Is there a bond in the 3dπ state of an electron and the charges 1.5 and 1?

An electron in ℝ³ has H = −½Δ − 1.5/r_A − 1/r_B in atomic units, with A and B fixed R apart. In ξ = (r_A+r_B)/R and η = (r_B−r_A)/R, the level that becomes 3d in the united atom, 3dπ, has axial angular momentum m = 1, no node in ξ and one node in η. With its energy E(R), does W = E + 1.5/R have a well, or dip under its limit at infinite R?

Bounds are rounded outwards (lower ones down, upper ones up), with the well's depth rounded down and distances after "good to" up. The percentage comes from the printed numbers.

2pπ and 3dπ never cross, so at large R they end at −9/32 (n = 2 on A) and −1/8 (n = 2 on B) (in a tie B's state is lower, as it feels the larger neighbour), 3dπ with parabolic numbers n₁ = 0, n₂ = 0. There W ≈ −1/8 + 9/R³ (uncertified), which repels at long range through the n = 2 state's quadrupole.

With E = −2p²/R², 2r_Ar_B(H−E) is the sum of X = −∂(ξ²−1)∂ + 1/(ξ²−1) + p²(ξ²−1) − 2.5Rξ on ξ > 1 and Y = −∂(1−η²)∂ + 1/(1−η²) + p²(1−η²) − 0.5Rη on |η| < 1. X's lowest eigenvalue α and Y's second β grow with p and cancel at the level, so 3dπ lies above a trial energy exactly when α + β > 0 there. On Laguerre and Legendre series, X and Y are diagonal plus a sum of squares. Dropping the squares beyond a cut gives exact floors under α and β, and zeroing the coefficients beyond it gives ceilings.
An uncertified scan of the curve suggests three distances, and their energies the trial value W = −0.128, where p² = 0.75R + 0.064R²:
R = 10, p² ≈ 13.900: α ≥ −15.23 and β ≥ 15.29, so α + β ≥ 0.06.
R = 12, p² ≈ 18.216: α ≤ −18.42 and β ≤ 18.38, so α + β ≤ −0.04.
R = 14, p² ≈ 23.044: α ≥ −21.57 and β ≥ 21.62, so α + β ≥ 0.05.
So W is under −0.128 at 12 but above it at 10 and 14, and has a minimum between. Shorter cuts at N Laguerre and L Legendre terms show how many that takes:
N | L | W(10) ≥ | W(12) ≤ | W(14) ≥ | well? | time
2 | 3 | −0.27746 | −0.12124 | −0.38311 | undecided | 8 ms
2 | 5 | −0.13252 | −0.12802 | −0.14089 | undecided | 8 ms
2 | 7 | −0.12739 | −0.12839 | −0.12800 | yes | 8 ms
3 | 9 | −0.12709 | −0.12844 | −0.12749 | yes | 9 ms

Closer triples narrow it. W(11.8) is at least 1.3×10⁻⁶ under W(11.6) and 2.2×10⁻⁵ under W(12). W(11.7) is at least 2.4×10⁻⁷ under W(11.68) and 8.7×10⁻⁹ under W(11.72). So a minimum lies within 0.02 of 11.7, where W ≤ −0.12847.

Here are more enclosures along 3dπ. The kinetic energy T, and W's slope, which the virial theorem gives as −(W+T)/R from unrounded values, are uncertified.
R | E | W + 1/8 | T | slope
7 | [−0.3201, −0.3200] | [0.0191, 0.0193] | 0.217 | −0.016
9.4 | [−0.28511, −0.28510] | [−0.00054, −0.00052] | 0.156 | −0.0033
11.8 | [−0.25559, −0.25558] | [−0.00348, −0.00346] | 0.128 | 5.6×10⁻⁵
15 | [−0.22686, −0.22685] | [−0.00186, −0.00185] | 0.118 | 0.00061
19 | [−0.20422, −0.20421] | [−0.00028, −0.00026] | 0.122 | 0.00019
27 | [−0.18044, −0.18043] | [0.00011, 0.00013] | 0.125 | 5×10⁻⁸
29 | [−0.17661, −0.17660] | [0.00011, 0.00013] | 0.125 | −3×10⁻⁶

To cover the gaps between these points, note that the product RE falls as R grows, with slope −T. So a floor under E at R keeps W ≥ −0.131 inwards as far as (RE + 1.5)/(−0.131):
E(27) ≥ −0.1805 gives RW ≥ −3.3735, good to 25.8.
E(25.8) ≥ −0.1831 gives RW ≥ −3.22398, good to 24.7.
E(24.7) ≥ −0.1857 gives RW ≥ −3.08679, good to 23.6.
E(23.6) ≥ −0.1885 gives RW ≥ −2.9486, good to 22.6.
E(22.6) ≥ −0.1914 gives RW ≥ −2.82564, good to 21.6.
E(21.6) ≥ −0.1945 gives RW ≥ −2.7012, good to 20.62.
E(20.62) ≥ −0.1978 gives RW ≥ −2.578636, good to 19.69.
E(19.69) ≥ −0.2014 gives RW ≥ −2.465566, good to 18.83.
E(18.83) ≥ −0.205 gives RW ≥ −2.36015, good to 18.02.
E(18.02) ≥ −0.2088 gives RW ≥ −2.262576, good to 17.28.
In all, 41 steps reach 0, the shortest 0.21 long at R = 11.6. W ≥ −0.129 takes 94 steps (0.6 s). W ≥ −0.12855 takes 240 steps (1.8 s).

So the least W for R ≤ 27 is in [−0.12855, −0.12847], a gap of 2.3% of the depth 0.00347 that comes next. 3dπ is bound by at least 0.00347 hartree (0.094 eV) against −1/8, behind a barrier that rises at least 0.00012 above that limit, as W(27) ≥ −0.12488. Multiplying both charges by t, at R/t, multiplies E by t² and the repulsion by t³, so it stays bound for t < 1 + 0.00347×11.7/1.5, which is at least 1.027.